Free energy of a spin-1/2 Heisenberg cluster of seven sites

Quantum spins a, b, c, d, e, f, g of size 1/2 have H = ΣJ S·S′ = a·b + a·f + b·c + b·e + c·d + c·e + d·g + e·f + e·g. With ħ and Boltzmann's constant 1, bound F = −T ln Z at T = 1.

Bounds are rounded outwards (lower ones down, upper ones up), and the gaps between them come from the printed numbers.

There are 2⁷ = 128 states. With X = S(S + 1) = 3/4, the means mₙ of Hⁿ over them are m₁ = 0, m₂ = ΣJ²XX′/3 = (9×(3/4)²)/3 = 27/16 and, with one triangle, bce, m₃ = (2/3)ΣΠ(JX) − ΣJ³XX′/6 = (2/3)(27/64) − (81/16)/6 = −9/16. Exact integer traces give the next ones as 1821/256, −885/128, 179511/4096, −305151/4096.

Adding angular momenta, a·(b + f) ≥ −1, (b·c + b·e + c·e) ≥ −3/4, d·(c + g) ≥ −1 and e·(f + g) ≥ −1, so H ≥ −15/4. Parallel spins give the ceiling 9/4.

Z/128 is the mean over the spectrum of φ(x) = exp(−x), whose derivatives alternate in sign. A Gauss, Radau or Lobatto rule replaces the spectrum by a few weighted nodes with the same first K moments. It fixes none, one or both of those two ends as nodes, and the others are the roots of an orthogonal polynomial. By Hermite's remainder it overestimates Z if it has a node at −15/4, and otherwise underestimates it.
K = 2: Radau gives (3/28) φ(−15/4) + (25/28) φ(9/20) ≈ 4.556 + 0.569, so F ≥ −6.487.
   Radau gives (3/4) φ(−3/4) + (1/4) φ(9/4) ≈ 1.588 + 0.026, so F ≤ −5.330.
K = 3: Lobatto gives (33/664) φ(−15/4) + 0.7679 φ(−7/24) + (89/488) φ(9/4) ≈ 2.113 + 1.028 + 0.019, so F ≥ −6.003.
   Gauss, from the roots of 48x² + 16x − 81, gives 0.4364 φ((−2 − √247)/12) + 0.5636 φ((−2 + √247)/12) ≈ 1.910 + 0.180, so F ≤ −5.589.
K = 4: Radau, from the roots of 4272x² − 2056x − 5643, gives 0.02520 φ(−15/4) + 0.5470 φ(−0.9336) + 0.4278 φ(1.415) ≈ 1.072 + 1.391 + 0.104, so F ≥ −5.795.
   Radau, from the roots of 528x² + 872x − 369, gives 0.2476 φ(−2.001) + 0.6300 φ(0.3493) + (29/237) φ(9/4) ≈ 1.831 + 0.444 + 0.013, so F ≤ −5.679.
K = 5: Lobatto, from the roots of 90864x² + 75912x − 85129, gives 0.01404 φ(−15/4) + 0.3505 φ(−1.472) + 0.53387 φ(0.63650) + 0.1016 φ(9/4) ≈ 0.597 + 1.527 + 0.282 + 0.011, so F ≥ −5.735.
   Gauss, from the roots of 12528x³ + 11040x² − 49129x − 11583, gives 0.14808 φ(−2.3708) + 0.57177 φ(−0.2272) + 0.28015 φ(1.717) ≈ 1.585 + 0.718 + 0.050, so F ≤ −5.707.
K = 6: Radau, from the roots of x³ − 0.18262x² − 3.4095x + 0.48069, gives 0.0092772 φ(−15/4) + 0.24025 φ(−1.8273) + 0.53746 φ(0.1407) + 0.21301 φ(1.869) ≈ 0.394 + 1.494 + 0.467 + 0.033, so F ≥ −5.723.
   Radau, from the roots of x³ + 2.5977x² − 1.0867x − 2.1242, gives 0.08183 φ(−2.709) + 0.4256 φ(−0.8313) + 0.4076 φ(0.9431) + 0.08497 φ(9/4) ≈ 1.229 + 0.977 + 0.159 + 0.009, so F ≤ −5.716.

Twenty traces took <0.01 s. Gaps are relative to −T ln 128 − F, which is 0.867 at the last row's midpoint.
K | F ≥ | F ≤ | gap
6 | −5.7225 | −5.7167 | 0.67%
7 | −5.71918 | −5.71820 | 0.11%
8 | −5.71875 | −5.71857 | 0.021%
9 | −5.718637 | −5.718616 | 0.0024%
10 | −5.7186247 | −5.7186221 | 0.00030%
11 | −5.71862297 | −5.71862271 | 3.0×10⁻⁵%
For the lower bound at K = 6, the bond-by-bond floor −27/4 gives −5.7414, and the floor −3.27 from a certified diagonalization gives −5.7204.

The susceptibility has χT = tr M²e^(−H/T)/Z, with M = ΣSᶻ. The same rules bound that trace, on the spectrum weighted by M², and it is divided by the opposite bound on Z. The mean of M² over all states is ΣX/3 = 7/4, that of M²H is (2/9)ΣJXX′ = 9/8, and higher powers of H give 217/64, 531/128, 13363/1024, 36069/2048. With K = 12:
T | F ≥ | F ≤ | χT ≥ | χT ≤
4 | −19.624 | −19.623 | 1.483 | 1.484
2 | −10.141 | −10.140 | 1.250 | 1.251
1 | −5.719 | −5.718 | 0.884 | 0.885
1/2 | −3.982 | −3.981 | 0.473 | 0.474
1/4 | −3.490 | −3.484 | 0.26 | 0.29